Interstitial ordering on the stacked triangular lattice, with V₁, V₂, V₃′, W₁ and W₂

The infinite stacked triangular lattice consists of the integer points (x, y, z), with metric R² = x² + xy + y² + 2z². Each site has an occupation n = 0 or 1, and H = Σ V nᵢnⱼ + Σ W nᵢnⱼnₖ, counting each pair once, with couplings labelled by symmetry class. The particles model guest atoms in the galleries of a layered host, ignoring any lower symmetry of the host. W₁ acts on every image of the equilateral triangle (0,0,0), (1,0,0), (0,1,0) (2 per site). W₂ acts on every image of the triangle (0,0,0), (1,0,0), (1,1,0) (6 per site).

class | R² | example | pairs per site
1 | 1 | (0,0,0) to (1,0,0) | 3
2 | 2 | (0,0,0) to (0,0,1) | 1
3′ | 3 | (0,0,0) to (1,1,0), Δz = 0 | 3

Bound the least energy per site E₀ at each filling θ from 0 to 1, for (V₁, V₂, V₃′, W₁, W₂) = (10, 1, −2, 1, −1), (12, 1, 8, −2, −1), (12, 5, 2, 5, −1), (20, 13, 6, −4, 4) and (10, 4, 1, −5, −1).

With spatial averages θ = ⟨n⟩, P = ⟨nᵢnⱼ⟩ and T = ⟨nᵢnⱼnₖ⟩, the energy per site is E = 3V₁P₁ + V₂P₂ + 3V₃′P₃′ + 2W₁T₁ + 6W₂T₂. An inequality that holds in every state of a small cluster can be averaged over all the cluster's symmetry images. That makes it a linear constraint on these moments in any configuration, periodic or not. Below, a, b, c, … are the values on a cluster's sites, in order, and brackets give the classes of their pairs. Coexisting domains of two structures attain the chord between their points (θ, E). Kanamori's method proves a chord to be E₀ by writing E minus the chord as a sum of nonnegative terms.

For (10, 1, −2, 1, −1), E = 30P₁ + P₂ − 6P₃′ + 2T₁ − 6T₂. A search of periodic cells suggests these structures, with moments (θ, P₁, P₂, P₃′, T₁, T₂):
I: the empty lattice; (0, 0, 0, 0, 0, 0); E = 0
II: particles only where x − y − z ≡ 0 mod 3 (3-site cell); (1/3, 0, 0, 1/3, 0, 0); E = −2
III: particles only where 2x − 2y + 3z ≡ 0, 1, 2 mod 6 (6-site cell); (1/2, 1/6, 0, 1/2, 0, 1/6); E = 1
IV: vacancies only where x − y − z ≡ 0 mod 3 (3-site cell); (2/3, 1/3, 1/3, 2/3, 0, 1/3); E = 13/3
V: the full lattice; (1, 1, 1, 1, 1, 1); E = 21

On the pair a (0,0,0), b (1,1,0) [in class 3′], L₁ = ⟨b(1−a)⟩ = θ − P₃′ ≥ 0.
On the triangle a (0,0,0), b (1,0,0), c (1,1,0) [ab, bc in class 1; abc in T₂], ⟨ab(1−c) + bc(1−a)⟩ = 2P₁ − 2T₂, so L₂ = P₁ − T₂ ≥ 0.
Chord I–II is exact, as E + 6θ = 6L₁ + 6L₂ + 24P₁ + P₂ + 2T₁ ≥ 0.
On (0,0,0), (1,0,0), (0,1,0) [all pairs in class 1], the integer N = a+b+c has ⟨N⟩ = 3θ and ⟨N²⟩ = 3θ + 6P₁, so (N−1)(N−2) ≥ 0 gives L₃ = 1 − 3θ + 3P₁ ≥ 0.
Chord II–III is exact, as E − (18θ − 8) = 6L₁ + 6L₂ + 8L₃ + P₂ + 2T₁ ≥ 0.
On (0,0,0), (0,0,1) [in class 2], L₄ = ⟨(1−a)(1−b)⟩ = 1 − 2θ + P₂ ≥ 0.
Chord III–IV is exact, as E − (20θ − 9) = 6L₁ + 6L₂ + 8L₃ + L₄ + 2T₁ ≥ 0.
On (0,0,0), (1,0,0) [in class 1], L₅ = ⟨(1−a)(1−b)⟩ = 1 − 2θ + P₁ ≥ 0.
On (0,0,0), (1,0,0), (0,1,0) [all pairs in class 1; abc in T₁], ⟨a(1−b)(1−c) + b(1−a)(1−c) + c(1−a)(1−b)⟩ = 3θ − 6P₁ + 3T₁, so L₆ = θ − 2P₁ + T₁ ≥ 0.
Chord IV–V is exact, as E − (50θ − 29) = 6L₁ + 6L₂ + L₄ + 28L₅ + 2L₆ ≥ 0.

So at chemical potential μ the ground state has θ = 1/3 for −6 < μ < 18, θ = 1/2 for 18 < μ < 20 and θ = 2/3 for 20 < μ < 50. A linear program at fixed θ also bounds E₀, starting from the range that the one-site moment leaves each term alone (Fréchet's inequalities). The table gives its bound at the θ of II, III and IV as larger clusters are admitted, and the worst gap there, relative to the 151/27 by which IV beats a random arrangement with the same θ, which has E = 268/27.

θ | 1/3 | 1/2 | 2/3 | gap
each term alone (Fréchet) | −4 | −6 | 7/3 | 125%
plus L on ≤ 3 sites | −2 | 1 | 13/3 | 0

For (12, 1, 8, −2, −1), E = 36P₁ + P₂ + 24P₃′ − 4T₁ − 6T₂. The candidates are:
I: θ = 0, E = 0
VI: particles only at (0,0,0), with periods (1,0,1), (1,0,−1), (0,2,0) (4-site cell); (1/4, 0, 0, 0, 0, 0); E = 0
VII: particles only where y + z ≡ 0 mod 2 (2-site cell); (1/2, 1/6, 0, 1/6, 0, 0); E = 10
VIII: vacancies only where y − z ≡ 0 mod 3 (3-site cell); (2/3, 4/9, 1/3, 1/3, 1/3, 2/9); E = 65/3
IX: vacancies only at (0,0,0), with periods (1,0,1), (1,0,−1), (0,2,0) (4-site cell); (3/4, 1/2, 1/2, 1/2, 1/4, 1/4); E = 28
V: θ = 1, E = 51

On the sites of L₆, ⟨ab(1−c) + ac(1−b) + bc(1−a)⟩ = 3P₁ − 3T₁, so L₇ = P₁ − T₁ ≥ 0.
Chord I–VI is exact, as E = 6L₂ + 4L₇ + 26P₁ + P₂ + 24P₃′ ≥ 0.
On the centred triangle a (1,−1,0), b (−1,0,0), c (0,0,0), d (0,1,0) [ac, bc, cd in class 1; ab, ad, bd in 3′; abc, acd, bcd in T₂], L₈ = ⟨abd(1−c) + (1−a)(1−b)(1−c)(1−d)⟩ = 1 − 4θ + 3P₁ + 3P₃′ − 3T₂ ≥ 0.
On the rhombus a (0,0,0), b (1,0,0), c (0,1,0), d (1,1,0) [ab, ac, bc, bd, cd in 1; ad in 3′; abc, bcd in T₁; abd, acd in T₂], ⟨abd(1−c) + acd(1−b) + 2(1−a)(1−b)(1−c)(1−d)⟩ = 2 − 8θ + 10P₁ + 2P₃′ − 4T₁ − 2T₂, so L₉ = 1 − 4θ + 5P₁ + P₃′ − 2T₁ − T₂ ≥ 0.
Chord VI–VII is exact, as E − (40θ − 10) = 7L₈ + 3L₉ + P₂ + 2T₁ + 18T₂ ≥ 0.
On (0,0,0), (1,0,0), (1,1,0) [ab, bc in 1; ac in 3′; abc in T₂], L₁₀ = ⟨(1−a)(1−b)(1−c)⟩ = 1 − 3θ + 2P₁ + P₃′ − T₂ ≥ 0.
On the centred triangle a (1,−1,0), b (−1,0,0), c (0,0,0), d (0,1,0) [ac, bc, cd in 1; ab, ad, bd in 3′], N = a+b+c+d has ⟨N⟩ = 4θ and ⟨N²⟩ = 4θ + 6P₁ + 6P₃′, so (N−2)(N−3) ≥ 0 gives L₁₁ = 3 − 8θ + 3P₁ + 3P₃′ ≥ 0.
Chord VII–VIII is exact, as E − (70θ − 25) = L₄ + 2L₉ + 4L₁₀ + 6L₁₁ ≥ 0.
On the sites of L₁, L₁₂ = ⟨(1−a)(1−b)⟩ = 1 − 2θ + P₃′ ≥ 0.
On the sites of L₆, L₁₃ = ⟨(1−a)(1−b)(1−c)⟩ = 1 − 3θ + 3P₁ − T₁ ≥ 0.
Chord VIII–IX is exact, as E − (76θ − 29) = L₄ + 6L₁₀ + 4L₁₁ + 6L₁₂ + 4L₁₃ ≥ 0.
Chord IX–V is exact, as E − (92θ − 41) = L₄ + 12L₅ + 6L₁₀ + 18L₁₂ + 4L₁₃ ≥ 0.
So θ = 1/4 for 0 < μ < 40, θ = 1/2 for 40 < μ < 70, θ = 2/3 for 70 < μ < 76 and θ = 3/4 for 76 < μ < 92.

For (12, 5, 2, 5, −1), E = 36P₁ + 5P₂ + 6P₃′ + 10T₁ − 6T₂. The candidates are:
I: θ = 0, E = 0
VI: θ = 1/4, E = 0
II: θ = 1/3, E = 2
VII: θ = 1/2, E = 7
IV: θ = 2/3, E = 47/3
V: θ = 1, E = 51

Chord I–VI is exact, as E = 6L₂ + 30P₁ + 5P₂ + 6P₃′ + 10T₁ ≥ 0.
Chord VI–II is exact, as E − (24θ − 6) = 6L₉ + 6P₁ + 5P₂ + 22T₁ ≥ 0.
Chord II–VII is exact, as E − (30θ − 8) = 2L₃ + 6L₉ + 5P₂ + 22T₁ ≥ 0.
Chord VII–IV is exact, as E − (52θ − 19) = 8L₃ + 5L₄ + 6L₁₀ + 10T₁ ≥ 0.
Chord IV–V is exact, as E − (106θ − 55) = 5L₄ + 44L₅ + 10L₆ + 6L₁₀ ≥ 0.
So θ = 1/4 for 0 < μ < 24, θ = 1/3 for 24 < μ < 30, θ = 1/2 for 30 < μ < 52 and θ = 2/3 for 52 < μ < 106. At θ = 2/3 the linear program's bound, with Fréchet's inequalities always kept, drops from 47/3 to 15 without L₁₀. No other single L matters there.

For (20, 13, 6, −4, 4), E = 60P₁ + 13P₂ + 18P₃′ − 8T₁ + 24T₂. The candidates are:
I: θ = 0, E = 0
VI: θ = 1/4, E = 0
VII: θ = 1/2, E = 13
IX: θ = 3/4, E = 99/2
V: θ = 1, E = 107

Chord I–VI is exact, as E = 8L₇ + 52P₁ + 13P₂ + 18P₃′ + 24T₂ ≥ 0.
Chord VI–VII is exact, as E − (52θ − 13) = (5/2)L₈ + (21/2)L₉ + 13P₂ + 13T₁ + 42T₂ ≥ 0.
On the rhombus a (0,0,0), b (1,0,0), c (0,1,0), d (1,1,0) [ab, ac, bc, bd, cd in 1; ad in 3′], N = a+b+c+d has ⟨N⟩ = 4θ and ⟨N²⟩ = 4θ + 10P₁ + 2P₃′, so (N−2)(N−3) ≥ 0 gives L₁₄ = 3 − 8θ + 5P₁ + P₃′ ≥ 0.
On the centred triangle a (1,−1,0), b (−1,0,0), c (0,0,0), d (0,1,0) [ac, bc, cd in class 1; abc, acd, bcd in T₂], L₁₅ = ⟨abcd + c(1−a)(1−b)(1−d)⟩ = θ − 3P₁ + 3T₂ ≥ 0.
Chord VII–IX is exact, as E − (146θ − 60) = 13L₄ + (5/2)L₁₁ + 8L₁₃ + (21/2)L₁₄ + 8L₁₅ ≥ 0.
On the sites of L₂, L₁₆ = ⟨b(1−a)(1−c)⟩ = θ − 2P₁ + T₂ ≥ 0.
Chord IX–V is exact, as E − (230θ − 123) = 13L₄ + 84L₅ + 18L₁₂ + 8L₁₃ + 24L₁₆ ≥ 0.
So θ = 1/4 for 0 < μ < 52, θ = 1/2 for 52 < μ < 146 and θ = 3/4 for 146 < μ < 230.

For (10, 4, 1, −5, −1), E = 30P₁ + 4P₂ + 3P₃′ − 10T₁ − 6T₂. The candidates are:
I: θ = 0, E = 0
VI: θ = 1/4, E = 0
II: θ = 1/3, E = 1
VII: θ = 1/2, E = 11/2
X: vacancies only where 2x − 2y + 3z ≡ 0, 2 mod 6 (6-site cell); (2/3, 1/2, 1/3, 2/3, 1/2, 1/2); E = 31/3
V: θ = 1, E = 21

Chord I–VI is exact, as E = 6L₂ + 10L₇ + 14P₁ + 4P₂ + 3P₃′ ≥ 0.
Chord VI–II is exact, as E − (12θ − 3) = 3L₂ + 4L₇ + 3L₉ + 8P₁ + 4P₂ ≥ 0.
On the sites of L₉, ⟨abc(1−d) + bcd(1−a) + 2(1−a)(1−b)(1−c)(1−d)⟩ = 2 − 8θ + 10P₁ + 2P₃′ − 2T₁ − 4T₂, so L₁₇ = 1 − 4θ + 5P₁ + P₃′ − T₁ − 2T₂ ≥ 0.
On a (0,0,0), b (1,0,0), c (0,1,0), d (0,0,1), e (1,0,1), f (0,1,1), add these lines, whose means follow the arrows:
  −(a + b + c + d + e + f) → −6θ
  ab + ac + bc + de + df + ef → 6P₁
  ad + be + cf → 3P₂
  −2(abc + def) → −4T₁
Over 2⁶ states the least sum is −2, so L₁₈ = 2 − 6θ + 6P₁ + 3P₂ − 4T₁ ≥ 0.
Chord II–VII is exact, as E − (27θ − 8) = 3L₁₃ + 3L₁₇ + L₁₈ + P₂ ≥ 0.
Chord VII–X is exact, as E − (29θ − 9) = L₄ + 3L₁₃ + 3L₁₇ + L₁₈ ≥ 0.
Chord X–V is exact, as E − (32θ − 11) = 3L₂ + 4L₄ + 3L₉ + 4L₁₃ ≥ 0.
So θ = 1/4 for 0 < μ < 12, θ = 1/3 for 12 < μ < 27, θ = 1/2 for 27 < μ < 29 and θ = 2/3 for 29 < μ < 32.

The searches whose results were kept took 1 s.